From DQG towards DQG+T1+T2, one inequality at a time: FCC, (5e, 5o)

The model geometry is Cs, with these bond lengths in Å: C1–C2 1.27; C2–F 1.26. Angle: F–C2–C1 161°. H is the Coulomb Hamiltonian of 5 electrons in the 5 natural orbitals of a ²A′ CASSCF/cc-pVDZ solution, with 8 inner orbitals (7 a′, 1 a″) kept full. This finite model is defined by its integrals in double precision, and its lower bounds say nothing about the continuum.

Orbitals (Cs labels; main atomic weights):
1 (a″): π(C1–C2); C1 2p 52%, C2 2p 46%
2 (a′): in-plane π(C1–C2); C1 2p 46%, C2 2p 34%
3 (a′): on C1; C1 2p 60%, C1 2s 30%
4 (a′): in-plane π*(C1–C2); C1 2p 48%, C2 2p 41%
5 (a″): π*(C1–C2); C1 2p 48%, C2 2p 48%

The determinant Φ with occupations |22100⟩ and unpaired spins up lies at −174.9521 hartree. E is H's lowest doublet eigenvalue, in millihartree (mEh) from there, and −E will be called the correlation energy. Starting from the DQG lower bound, how much does each short violated inequality of type T1 or T2 buy?

Energy bounds are rounded outwards (lower ones down, upper ones up). The gaps and percentages that follow come from the printed numbers.

⟨H⟩ is linear in the one- and two-electron density matrices (the moments), so its minimum under conditions that every state obeys is a lower bound, here certified in interval arithmetic. The minimizing moments are called the optimum. With annihilators a, occupations n = a†a and their total N, ⟨B†B⟩ ≥ 0 for any linear combination B of monomials aa (D), a†a† (Q) or a†a (G). For aaa (T1) or a†aa (T2), the three-electron terms cancel in ⟨B†B + BB†⟩ ≥ 0. With S_z = S = 1/2, the sum rules are ⟨X(N↑ − 3)⟩ = ⟨X(N↓ − 2)⟩ = ⟨XS₊⟩ = 0 for X = 1 or a†a.

Full CI (39 ²A′ functions) gives a state Ψ with the leading weights |22100⟩ 0.898, |20120⟩ 0.026, |11111⟩ 0.022, |02102⟩ 0.020, |12101⟩ 0.0096, |20210⟩ 0.0088 and occupations 1.914, 1.889, 1.013, 0.095, 0.089. Ψ proves E ≤ −93.488 and is numerically exact, so a lower bound's gap to that is its own slack. DQG gives E ≥ −100.84, a gap of 7.9% of the correlation energy, and DQG+T1+T2 gives E ≥ −94.237 (0.80%, in 0.5 s). Each step below finds a few monomials that expose a violation in the last optimum, imposes the condition on all their combinations (a small block of its matrix), and minimizes again. Progress is given as a share of the way from DQG to DQG+T1+T2. Moments are uncertified, and those of the DQG optimum include the occupations 1.879, 1.863, 1.047, 0.111, 0.100.

Step 1. The optimum violates T2 on orbitals 1 [π(C1–C2)], 2 [in-plane π(C1–C2)], 4 [in-plane π*(C1–C2)] and 5 [π*(C1–C2)]. Take B₁ = a†₄↑a₅↓a₂↓ and B₂ = a†₂↑a₂↓a₁↓ (braces are anticommutators).
rounded mean of | Ψ | DQG
{B₁†, B₁} = n₂↓(1−n₄↑)n₅↓ + (1−n₂↓)n₄↑(1−n₅↓) = n₄↑ − n₂↓n₄↑ + n₂↓n₅↓ − n₄↑n₅↓ | 0.059 | 0.058
{B₂†, B₂} = n₁↓(1−n₂↑)n₂↓ + (1−n₁↓)n₂↑(1−n₂↓) | 0.005 | 0.000
{B₁†, B₂} = −[n₂↓ + (1−n₂↓)]a†₂↑a†₅↓a₄↑a₁↓ = −a†₂↑a†₅↓a₄↑a₁↓ | 0.015 | 0.018
In the last column B₂ has a mean square of about zero, which by Cauchy–Schwarz leaves no room for such a cross term. For B = B₁ − 3B₂, ⟨B†B + BB†⟩ = 0.058 + 9×0.000 − 6×0.018 = −0.050, against 0.014 in Ψ. Then E ≥ −100.80, up by 0.04, and 0.6% of the way.

Step 2. The optimum violates T2 on orbitals 1 [π(C1–C2)], 2 [in-plane π(C1–C2)], 4 [in-plane π*(C1–C2)] and 5 [π*(C1–C2)]. Take B₁ = a†₂↑a₁↓a₁↑ and B₂ = a†₄↑a₅↑a₁↓.
rounded mean of | Ψ | after step 1
{B₁†, B₁} = n₁↑n₁↓(1−n₂↑) + (1−n₁↑)(1−n₁↓)n₂↑ = n₂↑ + n₁↑n₁↓ − n₁↑n₂↑ − n₁↓n₂↑ | 0.057 | 0.058
{B₂†, B₂} = n₁↓(1−n₄↑)n₅↑ + (1−n₁↓)n₄↑(1−n₅↑) | 0.023 | 0.018
{B₁†, B₂} = −[n₁↓ + (1−n₁↓)]a†₁↑a†₄↑a₅↑a₂↑ = −a†₁↑a†₄↑a₅↑a₂↑ | 0.032 | 0.038
In the last column the cross term's size exceeds the Cauchy–Schwarz limit √(0.058×0.018) = 0.032. For B = B₁ − 2B₂, ⟨B†B + BB†⟩ = 0.058 + 4×0.018 − 4×0.038 = −0.022, against 0.021 in Ψ. Then E ≥ −100.75, up by 0.05, and 1.4% of the way.

Step 3. The optimum violates T2 on orbitals 1 [π(C1–C2)], 2 [in-plane π(C1–C2)], 4 [in-plane π*(C1–C2)] and 5 [π*(C1–C2)]. Take B₁ = a†₂↑a₁↓a₁↑ and B₂ = a†₄↑a₅↓a₁↑.
rounded mean of | Ψ | after step 2
{B₁†, B₁} = n₁↑n₁↓(1−n₂↑) + (1−n₁↑)(1−n₁↓)n₂↑ = n₂↑ + n₁↑n₁↓ − n₁↑n₂↑ − n₁↓n₂↑ | 0.057 | 0.060
{B₂†, B₂} = n₁↑(1−n₄↑)n₅↓ + (1−n₁↑)n₄↑(1−n₅↓) | 0.009 | −0.001
{B₁†, B₂} = [n₁↑ + (1−n₁↑)]a†₁↓a†₄↑a₅↓a₂↑ = a†₁↓a†₄↑a₅↓a₂↑ | −0.015 | −0.018
The last column's −0.001 for B₂ is already impossible, and the cross term makes it worse. For B = B₁ + 3B₂, ⟨B†B + BB†⟩ = 0.060 − 9×0.001 − 6×0.018 = −0.057, against 0.048 in Ψ. Then E ≥ −100.69, up by 0.06, and 2.3% of the way.

Step 4. The optimum violates T1 on orbitals 2 [in-plane π(C1–C2)], 3 [on C1] and 4 [in-plane π*(C1–C2)]. Take B₁ = a₄↑a₃↓a₂↑ and B₂ = a₄↓a₄↑a₂↑.
rounded mean of | Ψ | after step 3
{B₁†, B₁} = n₂↑n₃↓n₄↑ + (1−n₂↑)(1−n₃↓)(1−n₄↑) = 1 − n₂↑ − n₃↓ − n₄↑ + n₂↑n₃↓ + n₂↑n₄↑ + n₃↓n₄↑ | 0.004 | 0.002
{B₂†, B₂} = n₂↑n₄↑n₄↓ + (1−n₂↑)(1−n₄↑)(1−n₄↓) | 0.004 | 0.001
{B₁†, B₂} = −[n₂↑n₄↑ − (1−n₂↑)(1−n₄↑)]a†₃↓a₄↓ = (1 − n₂↑ − n₄↑)a†₃↓a₄↓ | −0.002 | −0.006
In the last column the cross term's size exceeds the Cauchy–Schwarz limit √(0.002×0.001) = 0.001. For B = B₁ + B₂, ⟨B†B + BB†⟩ = 0.002 + 0.001 − 2×0.006 = −0.009, against 0.004 in Ψ. Then E ≥ −100.62, up by 0.07, and 3.3% of the way.

Step 5. The optimum violates T1 on orbitals 2 [in-plane π(C1–C2)], 3 [on C1] and 4 [in-plane π*(C1–C2)]. Take B₁ = a₄↓a₃↓a₂↑ and B₂ = a₄↓a₃↓a₃↑.
rounded mean of | Ψ | after step 4
{B₁†, B₁} = n₂↑n₃↓n₄↓ + (1−n₂↑)(1−n₃↓)(1−n₄↓) = 1 − n₂↑ − n₃↓ − n₄↓ + n₂↑n₃↓ + n₂↑n₄↓ + n₃↓n₄↓ | 0.010 | 0.006
{B₂†, B₂} = n₃↑n₃↓n₄↓ + (1−n₃↑)(1−n₃↓)(1−n₄↓) | 0.002 | 0.001
{B₁†, B₂} = [n₃↓n₄↓ − (1−n₃↓)(1−n₄↓)]a†₂↑a₃↑ = −(1 − n₃↓ − n₄↓)a†₂↑a₃↑ | −0.003 | −0.008
In the last column the cross term's size exceeds the Cauchy–Schwarz limit √(0.006×0.001) = 0.002. For B = B₁ + B₂, ⟨B†B + BB†⟩ = 0.006 + 0.001 − 2×0.008 = −0.009, against 0.006 in Ψ. Then E ≥ −100.57, up by 0.05, and 4.1% of the way.

Step 6. The optimum violates T1 on orbitals 1 [π(C1–C2)], 2 [in-plane π(C1–C2)], 4 [in-plane π*(C1–C2)] and 5 [π*(C1–C2)]. Take B₁ = a₄↓a₂↑a₁↑ and B₂ = a₅↑a₁↓a₁↑.
rounded mean of | Ψ | after step 5
{B₁†, B₁} = n₁↑n₂↑n₄↓ + (1−n₁↑)(1−n₂↑)(1−n₄↓) = 1 − n₁↑ − n₂↑ − n₄↓ + n₁↑n₂↑ + n₁↑n₄↓ + n₂↑n₄↓ | 0.0056 | 0.0050
{B₂†, B₂} = n₁↑n₁↓n₅↑ + (1−n₁↑)(1−n₁↓)(1−n₅↑) | 0.0023 | −0.0007
{B₁†, B₂} = [n₁↑ + (1−n₁↑)]a†₂↑a†₄↓a₅↑a₁↓ = a†₂↑a†₄↓a₅↑a₁↓ | 0.0026 | 0.0050
The last column's −0.0007 for B₂ is already impossible, and the cross term makes it worse. For B = B₁ − B₂, ⟨B†B + BB†⟩ = 0.0050 − 0.0007 − 2×0.0050 = −0.0057, against 0.0027 in Ψ. Then E ≥ −100.48, up by 0.09, and 5.5% of the way.

Step 7. The optimum violates T1 on orbitals 1 [π(C1–C2)], 2 [in-plane π(C1–C2)], 3 [on C1], 4 [in-plane π*(C1–C2)] and 5 [π*(C1–C2)]. Take B₁ = a₅↑a₄↑a₃↓, B₂ = a₄↑a₂↓a₁↑ and B₃ = a₅↑a₁↓a₁↑.
rounded mean of | Ψ | after step 6
{B₁†, B₁} = n₃↓n₄↑n₅↑ + (1−n₃↓)(1−n₄↑)(1−n₅↑) = 1 − n₃↓ − n₄↑ − n₅↑ + n₃↓n₄↑ + n₃↓n₅↑ + n₄↑n₅↑ | 0.9031 | 0.8713
{B₂†, B₂} = n₁↑n₂↓n₄↑ + (1−n₁↑)(1−n₂↓)(1−n₄↑) | 0.0199 | 0.0217
{B₃†, B₃} = n₁↑n₁↓n₅↑ + (1−n₁↑)(1−n₁↓)(1−n₅↑) | 0.0023 | 0.0017
{B₁†, B₂} = −[n₄↑ + (1−n₄↑)]a†₃↓a†₅↑a₂↓a₁↑ = −a†₃↓a†₅↑a₂↓a₁↑ | 0.0613 | 0.0723
{B₁†, B₃} = [n₅↑ + (1−n₅↑)]a†₃↓a†₄↑a₁↓a₁↑ = a†₃↓a†₄↑a₁↓a₁↑ | −0.0022 | 0.0413
{B₂†, B₃} = [n₁↑ + (1−n₁↑)]a†₂↓a†₄↑a₅↑a₁↓ = a†₂↓a†₄↑a₅↑a₁↓ | −0.0044 | −0.0072
For B = B₁ − 4B₂ − 7B₃, the last column gives ⟨B†B + BB†⟩ = 0.8713 + 16×0.0217 + 49×0.0017 − 8×0.0723 − 14×0.0413 − 56×0.0072 = −0.2580, against 0.6282 in Ψ. Then E ≥ −100.30, up by 0.18, and 8.2% of the way.

Step 8. The optimum violates T1 on orbitals 1 [π(C1–C2)], 2 [in-plane π(C1–C2)] and 4 [in-plane π*(C1–C2)]. Take B₁ = a₄↑a₂↑a₁↓ and B₂ = a₄↓a₂↑a₁↑.
rounded mean of | Ψ | after step 7
{B₁†, B₁} = n₁↓n₂↑n₄↑ + (1−n₁↓)(1−n₂↑)(1−n₄↑) = 1 − n₁↓ − n₂↑ − n₄↑ + n₁↓n₂↑ + n₁↓n₄↑ + n₂↑n₄↑ | 0.0076 | 0.0054
{B₂†, B₂} = n₁↑n₂↑n₄↓ + (1−n₁↑)(1−n₂↑)(1−n₄↓) | 0.0056 | 0.0035
{B₁†, B₂} = [n₂↑ + (1−n₂↑)]a†₁↓a†₄↑a₄↓a₁↑ = a†₁↓a†₄↑a₄↓a₁↑ | 0.0037 | 0.0081
In the last column the cross term's size exceeds the Cauchy–Schwarz limit √(0.0054×0.0035) = 0.0043. For B = B₁ − B₂, ⟨B†B + BB†⟩ = 0.0054 + 0.0035 − 2×0.0081 = −0.0073, against 0.0058 in Ψ. Then E ≥ −100.23, up by 0.07, and 9.2% of the way.

Some later steps, taken in the same way:
step | type | the block's lowest eigenvalue | E ≥ | of the way | gap over −E
10 | T1 | −0.0023 | −100.16 | 10% | 7.1%
15 | T1 | −0.0026 | −99.84 | 15% | 6.8%
20 | T1 | −0.0020 | −99.59 | 19% | 6.5%
30 | T1 | −0.0011 | −99.03 | 27% | 5.9%
40 | T1 | −0.0012 | −98.69 | 33% | 5.6%

At step 10, withdrawing the block of step 1, 2, 3, 4, 5, 6, 7 or 8 would cost under 0.01, under 0.01, 0.06, 0.04, 0.02, 0.01, 0.28 or 0.09 mEh. After step 40, the whole matrices still have an eigenvalue of −0.0082 in T1 and −0.011 in T2.